An electron outside a charged metal sphere

The sphere has radius a = 15 and charge 2, and the electron has ℓ = 1. At height z, with the centrifugal term included, v = 0.25/z − 0.25/(z + 30) − 8.5/(z + 15)² + 2/(z + 15). In atomic units H = −½ d²/dz² + V on the continuum z > 0, with a hard wall at 0 and V = −v. Enclose E, the second level.

Bounds are rounded outwards (lower ones down, upper ones up). Gaps come from the printed numbers.

Near 0, v ≈ 0.25/z + 0.08722, and far out v ≈ 2/(z + 15) − 1/(z + 15)² + 1687.5/(z + 15)⁴.

Some values, each from the unrounded v:
z | z·v | V
0.4 | 0.284 | −0.711
1 | 0.334 | −0.334
4 | 0.547 | −0.137
7 | 0.716 | −0.102
10 | 0.852 | −0.0852
20 | 1.15 | −0.0577
40 | 1.45 | −0.0362
70 | 1.64 | −0.0234

Temple's E ≥ ⟨H⟩ − variance/(ρ − ⟨H⟩) needs a floor ρ under all but two levels. Counting nodes in a staircase below V gives ρ = −0.0408.

Lehmann's and Ritz's bounds from z (1 + (α − 0.25)z)exp(−αz), with a geometric sequence of α chosen afresh in each row. The moments (uncertified) are Ritz's, and the variance is that of the mixture with the highest Temple bound. Gaps are relative to the binding at the best upper bound.
functions | first α | ratio | ⟨z⟩ | ⟨v⟩ | variance | lower | upper | gap/binding | seconds, given the α
2 | 0.2 | 1.2 | 17.3 | 0.0716 | 2.0e-5 | −0.0580 | −0.0567 | 0.022 | 0.02
3 | 0.24 | 1.2 | 14.5 | 0.0816 | 1.8e-7 | −0.057887 | −0.057876 | 1.9e-4 | 0.02
4 | 0.2 | 1.2 | 14.3 | 0.0818 | 6.3e-7 | −0.0578857 | −0.0578816 | 7.1e-5 | 0.02
6 | 0.2 | 1.2 | 14.3 | 0.0818 | 6.8e-9 | −0.05788255 | −0.05788226 | 5.0e-6 | 0.03
9 | 0.2 | 1.2 | 14.3 | 0.0818 | 1.6e-10 | −0.0578823491 | −0.0578823422 | 1.2e-7 | 0.04

So −0.0578823491 ≤ E ≤ −0.0578823422. Half of the variance comes from z < 20 with two functions, and from z < 32 with 9. The state is bound by about 1580 meV, 0.76 nm above the wall on average.

Some low levels:
level | lower | upper
1 | −0.102476 | −0.102475
2 | −0.057883 | −0.057882
3 | −0.040210 | −0.040209
4 | −0.030134 | −0.030132